Raising a lower bound a few operators at a time: 6 electrons in 5 orbitals of isopropylamine with its C2–C3 bond stretched to 4.00 Å

Isopropylamine (C₃H₉N, SMILES CC(C)N, with its heavy atoms numbered from the left), with its C2–C3 bond stretched from 1.53 to 4.00 Å. Bond lengths in Å: C3–H10 1.09. We keep 6 electrons in 5 atom-centred combinations of RHF/6-31G orbitals, and freeze the other 28. They are 1 = sp(C3→H10), 2 = s(H10), 3 = sp(N), 4 = p(C2→C3), 5 = sp(C3→C2).

Let a_p and b_p remove an up and a down electron from orbital p, and E_pq = a_p†a_q + b_p†b_q. Then H = Σ h_pq E_pq + ½ Σ (pq|rs) (E_pq E_rs − δ_qr E_ps) is defined by these rounded integrals, with h_pq = h_qp and (pq|rs) = (qp|rs) = (rs|pq). Any others are set to zero. That can drop small repulsion integrals, apart from their mean field, which we add to h. With that and the rounding, this H is only a model of the active space. Energies are in millihartree.
h11 = −1847, h22 = −1534, h33 = −1768, h44 = −1385, h55 = −1681, h12 = −420, h13 = 2, h14 = −9, h15 = −104, h24 = −7, h25 = −19, h34 = 110, h35 = 4, h45 = −5
(11|11) = 783, (11|22) = 487, (11|33) = 104, (11|44) = 146, (11|55) = 534, (22|22) = 816, (22|33) = 97, (22|44) = 126, (22|55) = 336, (33|33) = 759, (33|44) = 290, (33|55) = 120, (44|44) = 585, (44|55) = 176, (55|55) = 555
(12|12) = 13, (15|15) = 51, (25|25) = 6, (34|34) = 3, (45|45) = 4
(11|12) = 3, (11|14) = 5, (11|15) = 23, (11|34) = 3, (11|35) = −7, (11|45) = −14, (22|12) = 23, (22|14) = 4, (22|15) = 14, (22|24) = −6, (22|25) = −28, (22|34) = 2, (22|35) = −2, (22|45) = −4, (33|15) = 3, (33|25) = 2, (33|34) = −4, (33|35) = −6, (33|45) = −8, (44|15) = 4, (44|25) = 4, (44|34) = 7, (44|35) = −3, (44|45) = −14, (55|12) = −12, (55|15) = 27, (55|25) = 14, (55|34) = 3, (55|35) = −5, (55|45) = −6
(12|15) = 3, (12|25) = −3, (14|15) = −3

E₀ is the lowest energy of this finite-basis H for 6 electrons with total spin 0. ⟨H⟩ is linear in the moments γ_pq = ⟨E_pq⟩ and Γ(pq|rs) = ⟨E_pq E_rs⟩ − δ_qr γ_ps, the spin-free one- and two-electron reduced density matrices (RDMs). As H is real, we can take the state to be real, with γ_pq = γ_qp and Γ(pq|rs) = Γ(rs|pq) = Γ(qp|sr). Minimizing ⟨H⟩ over all values of the moments that meet a chosen set of necessary conditions is a semidefinite program, and gives a lower bound (the variational 2-RDM method, or bootstrap).

Our operators are the excitations E_pq, the triplet excitations M_pq = √6 b_p†a_q, the singlet pairs S_pq = b_q a_p + b_p a_q, the triplet pairs T_pq = √6 a_q a_p, the hole pairs S† and T†, and c_p = √2 a_p and c†. The square roots only clear fractions. Averaging a state over all directions of its spin leaves γ and Γ unchanged, so we always do so, for trial states too. Then γ and Γ determine the averages of our operators' products. Normal ordering gives
⟨E_pq†E_rs⟩ = δ_pr γ_qs + Γ(qp|rs)
⟨M_pq†M_rs⟩ = 3δ_pr γ_qs − Γ(qp|rs) − 2Γ(qs|rp)
⟨S_pq†S_rs⟩ = Γ(pr|qs) + Γ(ps|qr)
⟨T_pq†T_rs⟩ = Γ(pr|qs) − Γ(ps|qr)
For holes, add 2δ_pq w_rs + 2δ_rs w_pq − δ_ps w_rq − δ_rq w_ps to each Γ(pq|rs), where w = δ − γ.

The N-representability conditions that we impose are:
- Sum rules, two for the number of electrons and one for the total spin: Σ γ_pp = 6, Σ_r Γ(pq|rr) = 5γ_pq and Σ_r Γ(pr|rq) = −γ_pq.
- Box bounds: 0 ≤ γ_pp ≤ 2, 0 ≤ Γ(pp|qq) ≤ 4, and any other γ is within ±1 and Γ within ±2.
- ⟨A†A⟩ ≥ 0 for each single operator A above.
- The square O†O has ⟨O†O⟩ ≥ 0 for every real combination O of the operators in a chosen basis, so that their moment matrix ⟨A†B⟩ is positive semidefinite. It has a block for each type of operator, and the constant 1 counts as type E. Complete blocks give the P (S, T), Q (S†, T†) and G (E, M) conditions.

This H is small enough to diagonalize, so we do that first. To make a trial state, we take the main kets of the exact lowest state, and optimize and round their amplitudes. This trial state, which we don't normalize, gives an upper bound. In its kets, pq creates the singlet pair a_p†b_q† + a_q†b_p†, and pp creates a_p†b_p†.
ψ = 50|12 33 45⟩ + 47|11 33 45⟩ + 35|22 33 45⟩ + 16|11 35 44⟩ + 16|12 33 55⟩ + 16|12 35 44⟩ + 15|11 33 55⟩ + 13|22 33 55⟩ + 12|11 33 44⟩ + 12|22 35 44⟩ + 10|12 33 44⟩ − 8|12 34 55⟩ − 7|11 34 55⟩ + 6|22 33 44⟩ − 6|22 34 55⟩ − 6|24 33 55⟩ − 5|14 33 55⟩ + 2|11 44 55⟩ + 2|12 44 55⟩ + 2|15 24 33⟩ − |23 44 55⟩
Its energy is U ≈ −6990.344, and its correlation energy, counted from the determinant of its most occupied natural orbitals, is 118. The orbitals hold 1.11, 0.88, 1.89, 1.07 and 1.05 electrons. By the gap we mean U minus the lower bound, and by a gain or loss a rise or fall of the lower bound. We also solve with complete blocks beforehand, and use that bound and E₀ to judge our progress and decide when to stop.

We start with the operators that come nearest to annihilating ψ, those whose ⟨A†A⟩ in ψ is under 0.3 times its average over all states with this number and spin:
Block E: E31, E32, E34, E35
Block M: M31, M32, M33, M34, M35, M45, M54
Block S: S44, S55
Block S†: S13†, S23†, S33†, S34†, S44†, S55†
Block T: T12, T45
Block T†: T12†, T13†, T34†, T35†, T45†
Block c†: c3†
The bound is then −8460.

At each step we look for single operators or small groups that would rule out the current minimizer, and shortlist them, mainly by cheap estimates that use ψ. We try each candidate by solving again, and keep the one that raises the bound most per operator. Those that we show or work through are picked afterwards: the winner, and a sample that favours large gains and violations. Choices are made before rounding, and ties or very near ties are broken arbitrarily. Gains, losses and computed bounds follow from the rounded gaps, so a very small gain or loss shows as zero. Moments, matrix entries, weights and other diagnostics are each rounded from unrounded values, so they can disagree in the last digits, or show as zero when small. Numbers are computed in floating point unless they are called proved. Proved bounds are rounded outwards, and the windows between them come from the printed numbers, as do percentages. By the minimizer we mean the optimal moments, taken near their analytic centre if they aren't unique.

The dual solution is a certificate: it writes ⟨H⟩ as the bound plus nonnegative terms, such as weighted squares. A term's slack is its value in ψ, so the slacks add up to the gap and show where the bound, or ψ, falls short. In a tight certificate, an operator's square can therefore have a large weight only if the operator nearly annihilates ψ. A certificate's split into squares isn't unique, so squares that we quote in different places can come from different splits.

Step 1. The gap is 1470. We try 51 candidates, and show 12.
Slack in each block or other part of the certificate, leaving out any that rounds to zero: box bounds 1143, single operators 276, E 1, M 13, S 5, S† 32.
Terms with most slack, taking at most one from each block: 240(1 + γ34) has 163; 64(2 − Γ(22|25)) has 128; 51(2 + Γ(15|15)) has 102.
(a) The minimizer has Γ(25|55) = −2 (0.05 in ψ; coefficient 28 in ⟨H⟩, counting every term with this moment), γ25 = 0.95 (0.05 in ψ; coefficient −38 in ⟨H⟩), γ22 = 1, γ55 = 1.52, Γ(22|55) = 2.00, Γ(25|52) = −1.00 and Γ(55|55) = 1.05. For O = S25† + S55†,
⟨O†O⟩ = [2 − γ22 − γ55 + Γ(22|55) + Γ(25|52)] + [4 − 4γ55 + 2Γ(55|55)] + 2[2Γ(25|55) − 2γ25] = 0.48 + 0.02 − 11.80 = −11.30, against 0.6 in ψ.
Adding S25† would constrain Γ(25|55) and γ35, whose box-bound terms have slack 40 + 18 = 58. It gains 65.
(b) The minimizer has Γ(34|44) = −1 (−0.28 in ψ; coefficient 14 in ⟨H⟩), Γ(33|44) = 0.95 (1.93 in ψ), Γ(34|43) = −0.48 and Γ(44|44) = 0. For O = S44 + 0.9 S34,
⟨O†O⟩ = 2Γ(44|44) + 0.81[Γ(33|44) + Γ(34|43)] + 3.6Γ(34|44) = 0.00 + 0.38 − 3.60 = −3.22, against 0.25 in ψ.
Adding S34 gains 211.
(c) The minimizer has Γ(15|15) = −2 (0.00 in ψ; coefficient 51 in ⟨H⟩), γ11 = 1.00 and Γ(11|11) = 0.00. For O = S11† + S55†,
⟨O†O⟩ = [4 − 4γ11 + 2Γ(11|11)] + [4 − 4γ55 + 2Γ(55|55)] + 4Γ(15|15) = 0.00 + 0.02 − 8.00 = −7.98, against 0.69 in ψ.
Adding S11† would constrain Γ(15|15) and γ13, whose box-bound terms have slack 102 + 4 = 106. It gains 102.
Gains from other candidates: E22 → 2; M51, M52 and M55 → 157; M53 → 29; M55 → 46; S11 → 92; S14 → 12; S25 → 25; T14 → 8; c4† → 9.
We keep S34, which takes a singlet pair from sp(N) and p(C2→C3). To see why S44 and S34 go together, note that S44|12 35 44⟩ = −2 S34|12 33 45⟩. These kets have amplitudes 16 and 50 in ψ, so they cancel in S44 + 0.64 S34. Its square averages to 0.14 in ψ, against 0.44 for S44 alone. The new certificate has S34 in the square of S44 + 0.77 S34 + …, with weight 78.

Step 2. The gap is 1259. We try 51 candidates, and show 9.
(a) The minimizer has Γ(14|51) = 2 (−0.27 in ψ; coefficient −6 in ⟨H⟩), Γ(11|45) = 2 (0.55 in ψ; coefficient −28 in ⟨H⟩), γ11 = 1.00, γ55 = 1.00, Γ(11|11) = 0.00, Γ(44|55) = 1.15 and Γ(45|54) = 0.70. For O = M45 + 0.8 M11,
⟨O†O⟩ = [3γ55 − 2Γ(44|55) − Γ(45|54)] + 0.64[3γ11 − 3Γ(11|11)] − 1.6[Γ(11|45) + 2Γ(14|51)] = 0.00 + 1.92 − 9.60 = −7.68, against 1.5 in ψ.
Adding M11 would constrain Γ(11|45), Γ(11|35), Γ(14|51) and Γ(11|34), whose box-bound terms have slack 29 + 18 + 5 + 3 = 55. It gains 6. The new minimizer satisfies this square mainly by moving Γ(14|51) from 2 to −0.75.
(b) The minimizer has Γ(15|15) = −2 (0.00 in ψ; coefficient 51 in ⟨H⟩) and Γ(55|55) = 0.00. For O = S11† + S55†,
⟨O†O⟩ = [4 − 4γ11 + 2Γ(11|11)] + [4 − 4γ55 + 2Γ(55|55)] + 4Γ(15|15) = 0.00 + 0.00 − 8.00 = −8.00, against 0.69 in ψ.
Adding S11† would constrain Γ(15|15) and γ13, whose box-bound terms have slack 102 + 4 = 106. It gains 102.
Gains from other candidates: M24 → 3; M53 → 21; M55 → 32; S11 → 97; S11, S22 and S25 → 298; T15 → 24; T24† → 23.
We keep S11†, which puts a singlet pair into sp(C3→H10). The new certificate has S11† in the square of S11† + 0.26 S55†, with weight 50, and its cross terms with S11† supply all of the coefficient 51 of Γ(15|15) in ⟨H⟩.

Step 3. The gap is 1157. We try 52 candidates, and show 14.
(a) The minimizer has Γ(15|55) = −2 (0.05 in ψ; coefficient 54 in ⟨H⟩), γ15 = 1.00 (0.05 in ψ; coefficient −208 in ⟨H⟩), γ11 = 1.00, γ55 = 1.00, Γ(11|55) = 0.00, Γ(15|51) = 0.00 and Γ(55|55) = 0.00. For O = S15† + S55†,
⟨O†O⟩ = [2 − γ11 − γ55 + Γ(11|55) + Γ(15|51)] + [4 − 4γ55 + 2Γ(55|55)] + 2[2Γ(15|55) − 2γ15] = 0.00 + 0.00 − 12.00 = −12.00, against 0.5 in ψ.
Adding S15† would constrain Γ(11|35), γ35 and Γ(15|55), whose box-bound terms have slack 18 + 18 + 16 = 52. It gains 90.
(b) The minimizer has Γ(25|55) = −2 (0.05 in ψ; coefficient 28 in ⟨H⟩), Γ(22|55) = 2.00 and Γ(25|52) = −1.00. For O = S55 + 0.9 S25,
⟨O†O⟩ = 2Γ(55|55) + 0.81[Γ(22|55) + Γ(25|52)] + 3.6Γ(25|55) = 0.00 + 0.81 − 7.20 = −6.39, against 0.86 in ψ.
Adding S25 would constrain Γ(25|55), whose box-bound term has slack 40. It gains 32.
(c) The minimizer has Γ(14|44) = 2 (0.00 in ψ; coefficient 0 in ⟨H⟩), Γ(11|44) = 2.00, Γ(14|41) = −1.00 and Γ(44|44) = 0.30. For O = S44 − 0.9 S14,
⟨O†O⟩ = 2Γ(44|44) + 0.81[Γ(11|44) + Γ(14|41)] − 3.6Γ(14|44) = 0.60 + 0.81 − 7.20 = −5.79, against 1.0 in ψ.
Adding S14 would constrain Γ(14|44), whose box-bound term has slack 12. It gains 10.
Gains from other candidates: M11 → 10; M24 → 3; M44 → 42; M51 → 12; M55 → 32; S15 → 16; S22† → 38; S25† → 76; S35† → 6; T15 → 24; T25† → 17.
We keep S15†, which puts a singlet pair into sp(C3→H10) and sp(C3→C2).

Step 4. The gap is 1067. We try 54 candidates, and show 12.
Terms with most slack: 65(2 − Γ(22|25)) has 128; 40(2 + Γ(12|22)) has 97.
(a) The minimizer has Γ(25|55) = −2 (0.05 in ψ; coefficient 28 in ⟨H⟩), γ25 = 1.00 (0.05 in ψ; coefficient −38 in ⟨H⟩), γ22 = 1, γ55 = 1.00, Γ(22|55) = 2.00, Γ(25|52) = −1.00 and Γ(55|55) = 0.00. For O = S55† + 0.9 S25†,
⟨O†O⟩ = [4 − 4γ55 + 2Γ(55|55)] + 0.81[2 − γ22 − γ55 + Γ(22|55) + Γ(25|52)] + 1.8[2Γ(25|55) − 2γ25] = 0.00 + 0.81 − 10.80 = −9.99, against 0.5 in ψ.
Adding S25† would constrain Γ(25|55), Γ(12|55), γ12, γ35 and Γ(12|15), whose box-bound terms have slack 40 + 29 + 22 + 18 + 12 = 121. It gains 79.
(b) The minimizer has Γ(22|25) = 2 (0.02 in ψ; coefficient −56 in ⟨H⟩) and Γ(25|55) = −2 (0.05 in ψ; coefficient 28 in ⟨H⟩). For A = E25, B = E22, C = E55 and D = E12,
⟨A†A⟩ = γ55 + Γ(25|52) = 0.00
⟨A†B⟩ = γ25 + Γ(22|25) = 3.00, ⟨B†B⟩ = γ22 + Γ(22|22) = 1
⟨A†C⟩ = Γ(25|55) = −2, ⟨B†C⟩ = Γ(22|55) = 2.00, ⟨C†C⟩ = γ55 + Γ(55|55) = 1.00
⟨A†D⟩ = Γ(12|52) = 2, ⟨B†D⟩ = Γ(12|22) = −2, ⟨C†D⟩ = Γ(12|55) = 2, ⟨D†D⟩ = γ22 + Γ(12|21) = 2.00
So O = A − 0.9B + 0.8C − 0.7D has ⟨O†O⟩ = −17, against 1.0 in ψ.
Adding E12, E22, E25 and E55 would constrain Γ(22|25), Γ(12|22), Γ(25|55), Γ(12|55) and 2 more, whose box-bound terms have slack 128 + 97 + 40 + 29 + 23 = 317. They gain 328.
Gains from other candidates: E33 → 16; M11 → 10; M21, M25 and M52 → 76; M55 → 29; S14 → 10; S25 → 32; S14† → 26; S35† → 6; S45† → 54; T34 → 16.
We keep E12, E22, E25 and E55. The new certificate has E12 in the square of E22 − 0.75 E55 + 0.49 E12 − 0.15 E25 + …, with weight 40, and its cross terms with E12 supply 40 of the coefficient 46 of Γ(12|22) in ⟨H⟩.

Step 5. The gap is 739. We try 52 candidates, and show 10.
Slack by part: box bounds 480, single operators 113, E 70, M 2, S 14, S† 60.
Terms with most slack: the square of E22 − 0.57 E55 − 0.21 E25 + 0.14 E12 + … with weight 128 has 64; 28(2 − Γ(15|33)) has 53; 20(2 − Γ(15|44)) has 39.
(a) The minimizer has Γ(45|55) = −2.00 (0.31 in ψ; coefficient −12 in ⟨H⟩), Γ(55|55) = 1.95 (0.15 in ψ), γ44 = 1.01, γ45 = 1, γ55 = 1.95, Γ(44|55) = 1.92 and Γ(45|54) = −0.96. For O = M54 − M55,
⟨O†O⟩ = [3γ44 − 2Γ(44|55) − Γ(45|54)] + [3γ55 − 3Γ(55|55)] − 2[3γ45 − 3Γ(45|55)] = 0.15 + 0.00 − 18.00 = −17.85, against 2.1 in ψ.
Adding M55 would constrain γ45, whose box-bound term has slack 31. It gains 43.
(b) The minimizer has Γ(34|45) = −2 (−0.33 in ψ; coefficient 0 in ⟨H⟩), Γ(33|44) = 0.09 (1.93 in ψ), Γ(34|43) = −0.04 (−0.93 in ψ; coefficient 3 in ⟨H⟩) and Γ(35|44) = 1.00. For O = T34 + 0.6 T45,
⟨O†O⟩ = [Γ(33|44) − Γ(34|43)] + 0.36[Γ(44|55) − Γ(45|54)] + 1.2[Γ(34|45) − Γ(35|44)] = 0.13 + 1.04 − 3.60 = −2.43, against 2.3 in ψ.
Adding T34 would constrain Γ(34|45), whose box-bound term has slack 3. It gains 22.
(c) The minimizer has Γ(12|15) = −2 (0.03 in ψ; coefficient 6 in ⟨H⟩). For A = E51, B = E12 and C = E55,
⟨A†A⟩ = γ11 + Γ(15|51) = 0
⟨A†B⟩ = Γ(12|15) = −2, ⟨B†B⟩ = γ22 + Γ(12|21) = 1.01
⟨A†C⟩ = γ15 + Γ(15|55) = 1.94, ⟨B†C⟩ = Γ(12|55) = 1.95, ⟨C†C⟩ = γ55 + Γ(55|55) = 3.90
So O = A + 0.8B − 0.5C has ⟨O†O⟩ = −5.1, against 0.86 in ψ.
Adding E51 would constrain Γ(12|15), whose box-bound term has slack 12. It gains 88.
Gains from other candidates: E14 → 6; E15, E21 and E33 → 225; E24 → 35; E41 → 6; S14 → 11; S22† → 39; S45† → 56.
We keep E51, which moves an electron from sp(C3→H10) to sp(C3→C2).

Step 6. The gap is 651. We try 51 candidates, and show 12.
(a) The minimizer has Γ(12|12) = −2 (0.40 in ψ; coefficient 13 in ⟨H⟩), γ11 = 1.00, γ22 = 1, Γ(11|11) = 0 and Γ(22|22) = 0. For O = S11† + S22†,
⟨O†O⟩ = [4 − 4γ11 + 2Γ(11|11)] + [4 − 4γ22 + 2Γ(22|22)] + 4Γ(12|12) = 0.00 + 0.00 − 8.00 = −8.00, against 3.3 in ψ.
Adding S22† would constrain Γ(12|12) and Γ(25|25), whose box-bound terms have slack 31 + 12 = 43. It gains 39.
(b) The minimizer has Γ(45|55) = −1.99 (0.31 in ψ; coefficient −12 in ⟨H⟩), Γ(55|55) = 1.56 (0.15 in ψ), γ44 = 1.06, γ45 = 1, γ55 = 1.56, Γ(44|55) = 1.23 and Γ(45|54) = −0.61. For O = M55 − 0.9 M54,
⟨O†O⟩ = [3γ55 − 3Γ(55|55)] + 0.81[3γ44 − 2Γ(44|55) − Γ(45|54)] − 1.8[3γ45 − 3Γ(45|55)] = 0.00 + 1.08 − 16.15 = −15.07, against 2.1 in ψ.
Adding M55 would constrain γ45, whose box-bound term has slack 30. It gains 48.
(c) The minimizer has Γ(24|33) = 1.73 (−0.03 in ψ; coefficient 0 in ⟨H⟩), Γ(33|44) = 0.90 (1.93 in ψ), Γ(22|33) = 1.42, Γ(23|32) = 0.00, Γ(23|34) = −0.73, Γ(24|34) = 0.00, Γ(34|43) = −0.45, Γ(34|44) = −0.16 and Γ(44|44) = 0.12. For O = S34 − 0.6 S23 + 0.6 S44,
⟨O†O⟩ = [Γ(33|44) + Γ(34|43)] + 0.36[Γ(22|33) + Γ(23|32)] + 0.72Γ(44|44) − 1.2[Γ(23|34) + Γ(24|33)] + 2.4Γ(34|44) − 1.44Γ(24|34) = 0.45 + 0.51 + 0.09 − 1.20 − 0.38 + 0.00 = −0.53, against 0.80 in ψ.
Adding S23 gains 11.
Gains from other candidates: E21 and E33 → 147; E33 → 60; E33, E44 and E52 → 149; E44 → 49; E53 → 12; M14 → 4; M44 → 29; S45 → 29; S45† → 49.
We keep E21 and E33. The new certificate has E33 in the square of E33 − 0.68 E12 − 0.59 E22 − 0.44 E21 + …, with weight 57.

Step 7. The gap is 504. We try 51 candidates.
Slack by part: box bounds 255, single operators 63, E 83, M 5, S 12, S† 86.
Terms with most slack: the square of S11† + 0.18 S55† + 0.12 S15† + 0.04 S44† + … with weight 71 has 43; the square of E33 − 0.63 E51 − 0.6 E21 − 0.46 E35 + … with weight 30 has 39; 66(1 − γ45) has 34.
The off-diagonal moments that lower the minimizer's energy most, relative to ψ, are γ15 = 0.38 (0.05 in ψ; coefficient −208 in ⟨H⟩), Γ(44|45) = 2 (0.22 in ψ; coefficient −28 in ⟨H⟩) and Γ(11|45) = 2 (0.55 in ψ; coefficient −28 in ⟨H⟩).
As a check, we then solve for each operator not yet in block E, with these gains: the constant → 66; E11 → 126; E13 → 5; E14 → 18; E15 → 1; E23 → 1; E24 → 32; E41 → 15; E42 → 17; E43 → 1; E44 → 70; E45 → 73; E52 → 36; E53 → 13; E54 → 75.
And for each not yet in block M: M11 → 9; M12 → 3; M13 → 0; M14 → 0; M15 → 0; M21 → 2; M22 → 5; M23 → 0; M24 → 17; M25 → 1; M41 → 3; M42 → 14; M43 → 2; M44 → 32; M51 → 12; M52 → 2; M53 → 14; M55 → 71.
And for each not yet in block S: S11 → 0; S12 → 0; S13 → 0; S14 → 10; S15 → 0; S22 → 10; S23 → 13; S24 → 0; S25 → 0; S33 → 3; S35 → 9; S45 → 34.
The best of these is also the best of our candidates. We keep E11, which counts the electrons in sp(C3→H10). The operator E11 − 1.1 E12 takes an electron from the antibonding combination of sp(C3→H10) and s(H10), φ1 − 1.1φ2 (where φ_p is orbital p), which holds only 0.018 electrons. So its square averages to only 0.049 in ψ, against 1.7 for E11 alone. The new certificate has E11 in the square of E11 − 0.79 E33 + 0.43 E21 − 0.41 E12 + …, with weight 182, and its cross terms with E11 supply −151 of the coefficient −840 of γ12 in ⟨H⟩.

Step 8. The gap is 378. We try 52 candidates, and show 8.
(a) The minimizer has Γ(25|25) = −2 (0.00 in ψ; coefficient 6 in ⟨H⟩), Γ(22|22) = 0.18 and Γ(55|55) = 0.83. For O = S22 + 0.9 S55,
⟨O†O⟩ = 2Γ(22|22) + 1.62Γ(55|55) + 3.6Γ(25|25) = 0.36 + 1.34 − 7.20 = −5.50, against 0.83 in ψ.
Adding S22 would constrain Γ(25|25), whose box-bound term has slack 12. It gains 10.
(b) The minimizer has Γ(44|45) = 2 (0.22 in ψ; coefficient −28 in ⟨H⟩), Γ(44|44) = 0.17, Γ(44|55) = 1.07 and Γ(45|54) = −0.28. For O = S44 − 0.9 S45,
⟨O†O⟩ = 2Γ(44|44) + 0.81[Γ(44|55) + Γ(45|54)] − 3.6Γ(44|45) = 0.34 + 0.64 − 7.20 = −6.22, against 1.1 in ψ.
Adding S45 would constrain Γ(44|45), whose box-bound term has slack 29. It gains 33.
(c) The minimizer has Γ(12|12) = 0.05 (0.40 in ψ; coefficient 13 in ⟨H⟩), Γ(12|21) = 0.42 (0.58 in ψ; coefficient 13 in ⟨H⟩), γ11 = 1.09, γ12 = 0.96 and γ22 = 0.97. For O = E12 + 0.9 E21 − 1.6,
⟨O†O⟩ = [γ22 + Γ(12|21)] + 0.81[γ11 + Γ(12|21)] + 2.56 + 1.8Γ(12|12) − 6.08γ12 = 1.39 + 1.22 + 2.56 + 0.09 − 5.84 = −0.58, against 0.19 in ψ.
Adding the constant gains 73.
Gains from other candidates: E54 → 65; M44 → 37; M55 → 52; S12† → 27; S45† → 45.
We keep the constant.

Step 9. The gap is 305. We try 52 candidates, and show 9.
Slack by part: box bounds 201, E 68, S 8, S† 26, T† 2.
Terms with most slack: 66(1 − γ45) has 34; the square of E22 − 0.47 E55 − 0.44 E11 − 0.42 E25 + … with weight 93 has 33.
(a) The minimizer has Γ(25|25) = −2 (0.00 in ψ; coefficient 6 in ⟨H⟩), Γ(22|22) = 0.24 and Γ(55|55) = 0.17. For O = S22 + S55,
⟨O†O⟩ = 2Γ(22|22) + 2Γ(55|55) + 4Γ(25|25) = 0.48 + 0.34 − 8.00 = −7.18, against 0.89 in ψ.
Adding S22 would constrain Γ(25|25), whose box-bound term has slack 12. It gains 11.
(b) The minimizer has Γ(44|45) = 2 (0.22 in ψ; coefficient −28 in ⟨H⟩), Γ(44|44) = 0.23, Γ(44|55) = 1.14 and Γ(45|54) = 0.71. For O = S44 − 0.8 S45,
⟨O†O⟩ = 2Γ(44|44) + 0.64[Γ(44|55) + Γ(45|54)] − 3.2Γ(44|45) = 0.46 + 1.18 − 6.40 = −4.76, against 0.87 in ψ.
Adding S45 would constrain Γ(44|45), whose box-bound term has slack 29. It gains 30.
(c) The minimizer has γ44 = 1.11. For O = M54 + 0.8 M44,
⟨O†O⟩ = [3γ44 − 2Γ(44|55) − Γ(45|54)] + 0.64[3γ44 − 3Γ(44|44)] − 4.8Γ(44|45) = 0.34 + 1.69 − 9.60 = −7.57, against 1.0 in ψ.
Adding M44 would constrain γ45 and Γ(44|45), whose box-bound terms have slack 34 + 29 = 63. It gains 62.
Gains from other candidates: E14 → 38; E14, E41 and E44 → 61; E52 → 25; M11 → 6; M55 → 53; S14† → 25.
We keep M44, which flips the spin in p(C2→C3). The operator M44 − 2.9 M34 puts an electron into the combination of orbitals φ4 − 2.9φ3, which already holds 2.00 electrons. So its square averages to only 0.030 in ψ, against 2.5 for M44 alone. The new certificate has M44 in the square of M34 − 0.94 M44 − 0.64 M54 + 0.51 M45 + …, with weight 23, and its cross terms with M44 supply −16 of the coefficient −28 of Γ(44|45) in ⟨H⟩.

Step 10. The gap is 242.5. We try 51 candidates, and show 12.
(a) The minimizer has Γ(14|55) = 2 (−0.04 in ψ; coefficient 0 in ⟨H⟩). For A = T45† and B = T15†,
⟨A†A⟩ = 6 − 3γ44 − 3γ55 + Γ(44|55) − Γ(45|54) = 0
⟨A†B⟩ = −3γ14 + Γ(14|55) − Γ(15|54) = 1.99, ⟨B†B⟩ = 6 − 3γ11 − 3γ55 + Γ(11|55) − Γ(15|51) = 1.33
So O = A − 0.7B has ⟨O†O⟩ = −2.1, against 0.62 in ψ.
Adding T15† would constrain Γ(14|55), whose box-bound term has slack 12. It gains 0.8.
(b) The minimizer has Γ(14|22) = −2 (−0.01 in ψ; coefficient 8 in ⟨H⟩), Γ(14|55) = 2 (−0.04 in ψ; coefficient 0 in ⟨H⟩), γ22 = 0.89, γ44 = 1.09, γ55 = 1.07, Γ(14|41) = −0.48, Γ(22|22) = 0.24, Γ(22|55) = 0.89 and Γ(55|55) = 0.40. For O = E14 + 0.8 E22 − 0.7 E55,
⟨O†O⟩ = [γ44 + Γ(14|41)] + 0.64[γ22 + Γ(22|22)] + 0.49[γ55 + Γ(55|55)] + 1.6Γ(14|22) − 1.4Γ(14|55) − 1.12Γ(22|55) = 0.61 + 0.72 + 0.72 − 3.20 − 2.80 − 1.00 = −4.95, against 0.83 in ψ.
Adding E14 would constrain γ24, Γ(14|55), Γ(14|15), Γ(11|14) and Γ(14|22), whose box-bound terms have slack 14 + 12 + 12 + 8 + 4 = 50. It gains 41.9.
(c) The minimizer has Γ(14|44) = 2 (0.00 in ψ; coefficient 0 in ⟨H⟩), Γ(11|44) = 1.26 and Γ(44|44) = 0.26. For O = S14 − S44,
⟨O†O⟩ = [Γ(11|44) + Γ(14|41)] + 2Γ(44|44) − 4Γ(14|44) = 0.78 + 0.52 − 8.00 = −6.70, against 1.1 in ψ.
Adding S14 would constrain Γ(14|44), whose box-bound term has slack 12. It gains 11.2.
Gains from other candidates: E14, E15 and E41 → 80.3; E24 → 34.0; E41 → 37.3; E42 → 27.0; M11 → 9.1; M41 → 23.5; M42 → 0.0; S22 → 10.1; S14† → 29.9.
We keep E14, which moves an electron from p(C2→C3) to sp(C3→H10). The new certificate has E14 in the square of E34 + 0.63 E33 − 0.57 E11 − 0.46 E14 − 0.46 E22 + …, with weight 19, and its cross terms with E14 supply all of the coefficient 8 of Γ(14|22) in ⟨H⟩.

Step 11. The gap is 200.6. We try 50 candidates, and show 9.
Slack by part: box bounds 91, E 75, M 7, S 3, S† 24, T† 1.
(a) The minimizer has Γ(14|51) = 2 (−0.27 in ψ; coefficient −6 in ⟨H⟩), Γ(11|45) = 2 (0.55 in ψ; coefficient −28 in ⟨H⟩), γ11 = 1.11, γ55 = 1.07, Γ(11|11) = 0.51, Γ(44|55) = 1.05 and Γ(45|54) = 0.58. For O = M45 + 0.9 M11,
⟨O†O⟩ = [3γ55 − 2Γ(44|55) − Γ(45|54)] + 0.81[3γ11 − 3Γ(11|11)] − 1.8[Γ(11|45) + 2Γ(14|51)] = 0.53 + 1.46 − 10.80 = −8.81, against 1.8 in ψ.
Adding M11 would constrain Γ(11|45) and Γ(14|51), whose box-bound terms have slack 29 + 5 = 34. It gains 9.2.
(b) The minimizer has Γ(25|25) = −2 (0.00 in ψ; coefficient 6 in ⟨H⟩), γ22 = 0.89, Γ(22|22) = 0.25 and Γ(55|55) = 0.40. For O = S55† + 0.9 S22†,
⟨O†O⟩ = [4 − 4γ55 + 2Γ(55|55)] + 0.81[4 − 4γ22 + 2Γ(22|22)] + 3.6Γ(25|25) = 0.52 + 0.76 − 7.20 = −5.92, against 1.0 in ψ.
Adding S22† would constrain Γ(25|25), whose box-bound term has slack 12. It gains 17.0.
(c) The minimizer has Γ(12|15) = 0.46 (0.03 in ψ; coefficient 6 in ⟨H⟩), Γ(22|55) = 0.90 and Γ(25|52) = −0.43. For O = S11† − S25†,
⟨O†O⟩ = [4 − 4γ11 + 2Γ(11|11)] + [2 − γ22 − γ55 + Γ(22|55) + Γ(25|52)] − 4Γ(12|15) = 0.58 + 0.51 − 1.84 = −0.75, against 1.1 in ψ.
Adding S25† gains 1.9.
Gains from other candidates: E24 → 34.8; E42 → 27.1; E52 → 28.6; M22 → 5.0; M41 → 8.6; S22 → 10.1.
We keep E24, which moves an electron from p(C2→C3) to s(H10).

In tables, O combines the new operators, and perhaps some already in the basis, so that its square has a negative average at the minimizer.

Steps 12 to 18, showing only what we keep:
step | gap | add | O | ⟨O†O⟩ | in ψ | gain
12 | 165.8 | E15 | E15 − 0.9 E14 | −4.2 | 0.46 | 43.2
13 | 122.6 | E52 | E52 + 0.9 E25 | −2.6 | 0.94 | 38.3
14 | 84.3 | E54 | E54 + 0.9 E22 − 0.9 E55 | −4.8 | 1.5 | 31.7
15 | 52.6 | E45 | E11 − 0.9 E12 − 0.7 E45 | −1.2 | 0.73 | 14.3
16 | 38.3 | M11, M12, M21, M41 | M11 − M12 + 0.7 M21 − 0.3 M41 | −1.2 | 0.41 | 22.8
17 | 15.52 | S45† | S55† + 0.3 S45† | −0.10 | 0.014 | 4.07
18 | 11.45 | M53 | M54 + 0.3 M53 + 0.2 M44 | −0.053 | 0.015 | 2.26

With 25 operators added, the bound is −6999.53 and the gap is 9.19. We stop here to keep the program small.

If a square averages to −v at the minimizer, forcing it up to zero should raise the bound by about kv²/2, where k is its stiffness. A new operator often gains more than that, since it allows other squares too. One extra solve gives the stiffness of every square: 1/k = gᵀ(∇²Φ)⁻¹g, where g is the gradient of that average with respect to the independent moments, and Φ = −μ Σ log det is the interior-point solver's barrier, summed over the blocks and scalar inequalities, at the central path's point with μ = gap/200. These estimates can be a poor guide, so we leave them out at steps where box bounds account for much of the gap.

To judge what completing one block would gain, we can add up kv²/2 over the negative eigenvectors that it would have at the last minimizer:
block | lowest eigenvalue | Σ kv²/2 | gain
E | −0.11 | 0.02 | 2.86
M | −0.25 | 0.01 | 3.15
S | −0.20 | 0.01 | 2.46
S† | −0.16 | <0.01 | 3.75
T | −0.066 | 0.19 | 0.31
T† | −0.11 | 0.56 | 1.17
Completing every block, which gives all of P, Q and G, would leave a gap of 2.584. Adding the T1 and T2 conditions as well, ⟨O†O + OO†⟩ ≥ 0 for every cubic O, would leave 1.259.

To see which of the first 17 choices still matter, we take each out of the final basis in turn:
operators | gain when added | loss if removed now
S34 | 211 | 0.00
S11† | 102 | 2.09
S15† | 90 | 0.36
E12, E22, E25, E55 | 328 | 581
E51 | 88 | 18.39
E21, E33 | 147 | 32.6
E11 | 126 | 133.6
1 | 73 | 88.6
M44 | 62 | 0.72
E14 | 41.9 | 16.11
E24 | 34.8 | 36.0
E15 | 43.2 | 15.63
E52 | 38.3 | 25.7
E54 | 31.7 | 8.96
E45 | 14.3 | 7.18
M11, M12, M21, M41 | 22.8 | 22.2
S45† | 4.07 | 2.33

The sum-of-squares certificate for the conditions that we chose, rounded to rational numbers and verified in exact arithmetic, proves E₀ ≥ −6999.54. These are some of its main squares:
weight | operator | slack
671 | E11 + 0.48 E22 + 0.32 E55 − 1.9 + … | 0.8
341 | E22 + 0.49 E12 − 0.33 E21 − 1.23 + … | 0.7
79 | M11 − 0.74 M12 + 0.51 M21 + 0.04 M34 + … | 0.5
59 | E15 + 0.75 E25 + 0.28 E55 − 0.54 + … | 2.3
38 | M54 + 0.34 M53 + 0.3 M33 + 0.27 M34 + … | 0.2
33 | E51 − 0.94 E52 − 0.23 E55 + 0.26 + … | 1.0
The sum E11 + E22 counts the electrons in sp(C3→H10) and s(H10) together, and that number fluctuates much less than its parts: its variance is 0.0061 in ψ, against 0.41 for E11 alone.

With the trial state, we have proved −6999.54 ≤ E₀ ≤ −6990.34, a window of 9.20, or 7.8% of ψ's correlation energy. Our earlier diagonalization gave E₀ ≈ −6991.60, so the lower bound is off by 7.94 and the upper by 1.26.